Ground-state phase diagram of the Ising model on the Lieb lattice

The infinite Lieb lattice consists of the integer points (x, y) with no odd coordinate (type A) or one (type B), with metric R² = x² + y². Each site has a spin σ = ±1, and H = Σ J σᵢσⱼ, counting each pair once, with couplings labelled by symmetry class.

class | R² | example | pairs per site
1 | 1 | (0,0) to (1,0), A–B | 4/3
2 | 2 | (1,0) to (0,1), B–B | 4/3
3′ | 4 | (−1,0) to (1,0), B–B, a site at its midpoint | 2/3
3″ | 4 | (0,1) to (2,1), B–B, no site at its midpoint | 2/3

Bound the ground-state energy per site, E₀, for all real J₁, J₂, J₃′ and J₃″.

With spatial averages C = ⟨σᵢσⱼ⟩, the energy per site is E = (4/3)J₁C₁ + (4/3)J₂C₂ + (2/3)J₃′C₃′ + (2/3)J₃″C₃″. An inequality that holds in every state of a small cluster can be averaged over all the cluster's symmetry images. That makes it a linear constraint on these moments in any configuration, periodic or not. Below, a, b, c, … are the values on a cluster's sites, in order, and brackets give the classes of their pairs.

On the straight row a (−1,0), b (0,0), c (1,0) [ab, bc in class 1; ac in 3′], ⟨(a−b+c)²⟩ = 3 − 4C₁ + 2C₃′ ≥ 1, as the sum is odd, so L₁ = 1 − 2C₁ + C₃′ ≥ 0.
On the right triangle a (0,0), b (1,0), c (0,1) [ab, ac in 1; bc in 2], (b+c−a)² ≥ 1 gives L₂ = 1 − 2C₁ + C₂ ≥ 0.
On (1,0), (0,1), (2,1) [ab, ac in 2; bc in 3″], (b+c−a)² ≥ 1 gives L₃ = 1 − 2C₂ + C₃″ ≥ 0.
On (−1,0), (1,0), (0,1) [ac, bc in 2; ab in 3′], (a+b−c)² ≥ 1 gives L₄ = 1 − 2C₂ + C₃′ ≥ 0.
On the sites of L₃, (a+b+c)² ≥ 1 gives L₅ = 1 + 2C₂ + C₃″ ≥ 0.
On the sites of L₁, (a+b+c)² ≥ 1 gives L₆ = 1 + 2C₁ + C₃′ ≥ 0.
On the sites of L₂, (a+b+c)² ≥ 1 gives L₇ = 1 + 2C₁ + C₂ ≥ 0.
On the centred square a (0,−1), b (−1,0), c (0,0), d (1,0), e (0,1) [ac, bc, cd, ce in 1; ab, ad, be, de in 2; ae, bd in 3′], ⟨(a+b−c+d+e)²⟩ = 5 − 8C₁ + 8C₂ + 4C₃′ ≥ 1, so L₈ = 1 − 2C₁ + 2C₂ + C₃′ ≥ 0.
On the sites of L₈, ⟨(a+b+c+d+e)²⟩ = 5 + 8C₁ + 8C₂ + 4C₃′ ≥ 1, so L₉ = 1 + 2C₁ + 2C₂ + C₃′ ≥ 0.

These, with the obvious 1 − C₃′ ≥ 0 and 1 − C₃″ ≥ 0, enclose a polytope with 11 vertices. As E is linear, its least value at a vertex bounds E₀ from below.

vertex | k with Lₖ = 0 | C₁ | C₂ | C₃′ | C₃″ | E
I | 1, 2, 3, 4 | 1 | 1 | 1 | 1 | (4J₁ + 4J₂ + 2J₃′ + 2J₃″)/3
II | 2, 5, 7, 8, 9 | 0 | −1 | 1 | 1 | (2J₃′ + 2J₃″ − 4J₂)/3
III | 3, 4, 6, 7 | −1 | 1 | 1 | 1 | (4J₂ + 2J₃′ + 2J₃″ − 4J₁)/3
IV | 1, 2, 8 | 1/2 | 0 | 0 | 1 | (2J₁ + 2J₃″)/3
V | 1, 3, 4, 5, 6, 8, 9 | 0 | 0 | −1 | −1 | (−2J₃′ − 2J₃″)/3
VI | 6, 7, 9 | −1/2 | 0 | 0 | 1 | (2J₃″ − 2J₁)/3
VII | 2, 3, 5 | 1/2 | 0 | 1 | −1 | (2J₁ + 2J₃′ − 2J₃″)/3
VIII | 1, 2, 3, 5, 8 | 1/2 | 0 | 0 | −1 | (2J₁ − 2J₃″)/3
IX | 1, 4, 6, 8, 9 | 0 | 0 | −1 | 1 | (2J₃″ − 2J₃′)/3
X | 3, 5, 7 | −1/2 | 0 | 1 | −1 | (2J₃′ − 2J₁ − 2J₃″)/3
XI | 3, 5, 6, 7, 9 | −1/2 | 0 | 0 | −1 | (−2J₁ − 2J₃″)/3

Periodic structures realize these:
I: σ = +1 everywhere.
II: σ = −1 only where y ≡ 1 mod 2 (3-site cell).
III: σ = +1 on type A and σ = −1 on type B.
IV: σ = −1 only where y ≡ 1 mod 4 (6-site cell).
V: σ = −1 only where x + y ≡ 1 mod 4 (6-site √2×√2 cell).
VI: σ = −1 only at (1,0), (0,1), (1,2), with periods (2,0), (0,4) (6-site cell).
VII: σ = −1 only at (0,0), (1,0), (3,0), (0,1), (0,2), (0,3), with periods (4,0), (0,4) (12-site 2×2 cell).
VIII: σ = −1 only at (0,0), (1,0), (2,0), (3,0), (0,1), (2,3), with periods (4,0), (0,4) (12-site 2×2 cell).
IX: σ = −1 only at (1,0), (0,1), (2,1), (1,2), with periods (4,0), (0,4) (12-site 2×2 cell).
X: σ = −1 only at (0,0), (2,0), (0,1), (1,2), (3,2), (0,3), with periods (4,0), (0,4) (12-site 2×2 cell).
XI: σ = −1 only at (0,0), (2,0), (0,1), (1,2), (3,2), (2,3), with periods (4,0), (0,4) (12-site 2×2 cell).

As all 11 are realized, the bound is always exact. A realized vertex is a ground state wherever no adjacent vertex (in brackets) is lower, for example:
IX: J₁ + J₂ + J₃′ ≥ 0 (I), J₃′ ≥ J₂ (II), J₂ + J₃′ ≥ J₁ (III), J₁ + J₃′ ≥ 0 (IV), J₃″ ≤ 0 (V), J₃′ ≥ J₁ (VI).
X: J₁ + 2J₃″ ≥ 2J₂ (II), 2J₂ + 2J₃″ ≥ J₁ (III), J₁ ≥ 0 (VII), J₃′ ≤ 0 (XI).
XI: J₁ + J₃′ + 2J₃″ ≥ 2J₂ (II), 2J₂ + J₃′ + 2J₃″ ≥ J₁ (III), J₁ ≥ J₃′ (V), J₃″ ≥ 0 (VI), J₃′ ≥ 0 (X).

The last table starts from the box in which each moment has its own range, and admits the Lₖ by cluster size. It counts the region's vertices and those that a structure realizes. The searches whose results were kept took 0.01 s, with candidate clusters and inequalities already listed.

inequalities | vertices | realized | relative volume
none | 16 | 2 | 7.38
up to 3 sites | 10 | 9 | 1.15
up to 5 sites | 11 | 11 | 1.00